Spin conditions in density-matrix bounds: bromonitrene (NBr), (8e, 6o)

The bond length is set to 1.78 Å. H is the Coulomb Hamiltonian of 8 electrons in the 6 natural orbitals of a CASSCF/def2-TZVP solution, averaged equally over ³A₂ and ¹A₂, with 17 inner orbitals (10 a₁, 1 a₂, 3 b₁, 3 b₂) kept full. This finite model is defined by its integrals in double precision, and its lower bounds say nothing about the continuum.

Orbitals (C2v labels; main atomic weights):
1 (b₁), 2 (b₂): π; Br 4p 88%, N 2p 12%
3 (a₁): σ; Br 4p 49%, N 2p 49%
4 (b₁), 5 (b₂): π*; N 2p 87%, Br 4p 12%
6 (a₁): σ*; N 2p 43%, Br 4p 43%

The determinant Φ with occupations |222110⟩ and unpaired spins up lies at −2626.7859 hartree. E is H's lowest triplet eigenvalue, in millihartree (mEh) from there, and −E will be called the correlation energy. How much does each way of imposing the spin tighten the lower bound, and can the bounds order the triplet and the singlet of this H?

Energy bounds are rounded outwards (lower ones down, upper ones up). The gaps and percentages that follow come from the printed numbers.

⟨H⟩ is linear in the one- and two-electron density matrices (the moments), so its minimum under conditions that every state obeys is a lower bound, here certified in interval arithmetic. The minimizing moments are called the optimum. With annihilators a, occupations n = a†a and their total N, ⟨B†B⟩ ≥ 0 for any linear combination B of monomials aa (D), a†a† (Q) or a†a (G). For aaa (T1) or a†aa (T2), the three-electron terms cancel in ⟨B†B + BB†⟩ ≥ 0. T2′ is ⟨B†B + CC†⟩ ≥ 0, where C is of type a†aa and B adds single annihilators to it.

Full CI (28 ³A₂ functions) gives a state Ψ with the leading weights |222110⟩ 0.954, |220112⟩ 0.016, |121211⟩ 0.0085, |211121⟩ 0.0085, |221111⟩ 0.0065, |112220⟩ 0.0016 and occupations 1.987, 1.987, 1.942, 1.012, 1.012, 0.060. Ψ proves E ≤ −48.041 and is numerically exact, so a lower bound's gap to that is its own slack. The lowest singlet (¹A₂, led by |222110⟩ 0.949, |220112⟩ 0.015) is at most 4.821 and the lowest quintet (⁵B₁, led by |212111⟩ 0.938, |211112⟩ 0.037) is at most 247.8.

With only ⟨X(N − 8)⟩ = 0, for X = 1 or a†a, every spin is admitted. ⟨X(S_z − 1)⟩ = 0 admits every S ≥ 1. ⟨S²⟩ = 2 on spin-averaged moments admits mixtures, such as 2/3 singlet and 1/3 quintet (2/3×0 + 1/3×6 = 2). Those trial states give 2/3×4.821 + 1/3×247.8 ≈ 85.8, which is above E, so this mixture does no harm. One can also fix ⟨S²⟩ together with any S_z of the triplet. In the top component, S_z = 1, which is Ψ's and has 5 ↑ and 3 ↓ electrons, ⟨S₋S₊⟩ = 2 − 1×2 = 0, so ⟨XS₊⟩ = 0 as well.

Lower bounds on E, with gaps over the correlation energy:
imposed | moments | DQG | DQG+T1 | DQG+T1+T2′ | seconds | ⟨S²⟩ at DQG
no spin | 120 | −53.11 (11%) | −50.91 (6.0%) | −48.507 (0.97%) | 0.07/0.2/0.4 | 1.96
S², averaged | 120 | −52.49 (9.3%) | −50.15 (4.4%) | −48.504 (0.96%) | 0.08/0.1/0.3 | 2.00
S_z = 1 alone | 276 | −49.057 (2.1%) | −48.879 (1.7%) | −48.126 (0.18%) | 0.1/0.3/1.3 | 2.00
S², S_z = 0 | 276 | −51.90 (8.0%) | −49.671 (3.4%) | −48.451 (0.85%) | 0.1/0.3/1.3 | 2.00
S², S_z = 1, S₊ | 276 | −49.042 (2.1%) | −48.863 (1.7%) | −48.120 (0.16%) | 0.2/0.3/1.3 | 2.00

The top component closes 78% of the averaged DQG gap.

Even in the top component, the DQG optimum violates T1, for example on orbitals 1, 2 [π], 3 [σ] and 6 [σ*]. Take B₁ = a₃↓a₂↓a₂↑, B₂ = a₃↓a₁↓a₁↑ and B₃ = a₆↓a₆↑a₃↓ (braces are anticommutators).
rounded mean of | Ψ | DQG
{B₁†, B₁} = n₂↑n₂↓n₃↓ + (1−n₂↑)(1−n₂↓)(1−n₃↓) = 1 − n₂↑ − n₂↓ − n₃↓ + n₂↑n₂↓ + n₂↑n₃↓ + n₂↓n₃↓ | 0.96362 | 0.96179
{B₂†, B₂} = n₁↑n₁↓n₃↓ + (1−n₁↑)(1−n₁↓)(1−n₃↓) | 0.96362 | 0.96179
{B₃†, B₃} = n₃↓n₆↑n₆↓ + (1−n₃↓)(1−n₆↑)(1−n₆↓) | 0.00084 | 0.00056
{B₁†, B₂} = [n₃↓ + (1−n₃↓)]a†₂↑a†₂↓a₁↓a₁↑ = a†₂↑a†₂↓a₁↓a₁↑ | 0.00040 | 0.00042
{B₁†, B₃} = [n₃↓ + (1−n₃↓)]a†₂↑a†₂↓a₆↓a₆↑ = a†₂↑a†₂↓a₆↓a₆↑ | −0.01959 | −0.02041
{B₂†, B₃} = [n₃↓ + (1−n₃↓)]a†₁↑a†₁↓a₆↓a₆↑ = a†₁↑a†₁↓a₆↓a₆↑ | −0.01959 | −0.02041
For B = B₁ + B₂ + 35B₃, the last column gives ⟨B†B + BB†⟩ = 0.96179 + 0.96179 + 1225×0.00056 + 2×0.00042 − 70×0.02041 − 70×0.02041 = −0.24698, against 0.21444 in Ψ. Alone, this 3×3 block gives E ≥ −49.015, closing 2.7% of the gap.

There too, the DQG optimum violates T2, for example on orbitals 2 [π], 3 [σ], 4, 5 [π*] and 6 [σ*]. Take B₁ = a†₄↑a₆↓a₅↓, B₂ = a†₄↑a₅↓a₃↓ and B₃ = a†₄↑a₆↓a₂↓.
rounded mean of | Ψ | DQG
{B₁†, B₁} = (1−n₄↑)n₅↓n₆↓ + n₄↑(1−n₅↓)(1−n₆↓) = n₄↑ − n₄↑n₅↓ − n₄↑n₆↓ + n₅↓n₆↓ | 0.96331 | 0.96157
{B₂†, B₂} = n₃↓(1−n₄↑)n₅↓ + (1−n₃↓)n₄↑(1−n₅↓) | 0.02071 | 0.02164
{B₃†, B₃} = n₂↓(1−n₄↑)n₆↓ + (1−n₂↓)n₄↑(1−n₆↓) | 0.00787 | 0.00809
{B₁†, B₂} = −[(1−n₄↑)n₅↓ − n₄↑(1−n₅↓)]a†₆↓a₃↓ = (n₄↑ − n₅↓)a†₆↓a₃↓ | 0.02945 | 0.02995
{B₁†, B₃} = [(1−n₄↑)n₆↓ − n₄↑(1−n₆↓)]a†₅↓a₂↓ = −(n₄↑ − n₆↓)a†₅↓a₂↓ | 0.03277 | 0.02945
{B₂†, B₃} = [(1−n₄↑) + n₄↑]a†₃↓a†₅↓a₆↓a₂↓ = a†₃↓a†₅↓a₆↓a₂↓ | 0.01243 | 0.01325
For B = B₁ + 30B₂ − 50B₃, the last column gives ⟨B†B + BB†⟩ = 0.96157 + 900×0.02164 + 2500×0.00809 + 60×0.02995 − 100×0.02945 − 3000×0.01325 = −0.23543, against 0.47731 in Ψ. Alone, this 3×3 block gives E ≥ −49.039, closing 0.3% of the gap.

With averaged moments, the DQG optimum violates T1, for example on orbitals 3 [σ] and 6 [σ*]. For B = a₆↑a₃↓a₃↑, {B†, B} = n₃↑n₃↓n₆↑ + (1−n₃↑)(1−n₃↓)(1−n₆↑) = 1 − n₃↑ − n₃↓ − n₆↑ + n₃↑n₃↓ + n₃↑n₆↑ + n₃↓n₆↑ has the mean 0.0008 in the averaged Ψ, but −0.0018 in that optimum.

The singlet is bounded with averaged moments and ⟨S²⟩ = 0. With the top component's bounds and the two trial energies, that encloses its height above the triplet.
conditions | singlet ≥ | at least | at most
DQG | 2.04 | 2.04 − (−48.041) = 50.081 | 4.821 − (−49.042) = 53.863
DQG+T1 | 2.51 | 2.51 − (−48.041) = 50.551 | 4.821 − (−48.863) = 53.684
DQG+T1+T2′ | 4.266 | 4.266 − (−48.041) = 52.307 | 4.821 − (−48.120) = 52.941
DQG proves that the triplet is the lower of the two in these orbitals, and the last rung pins the splitting to a width of 0.634, or 1.2% of the trial energies' difference.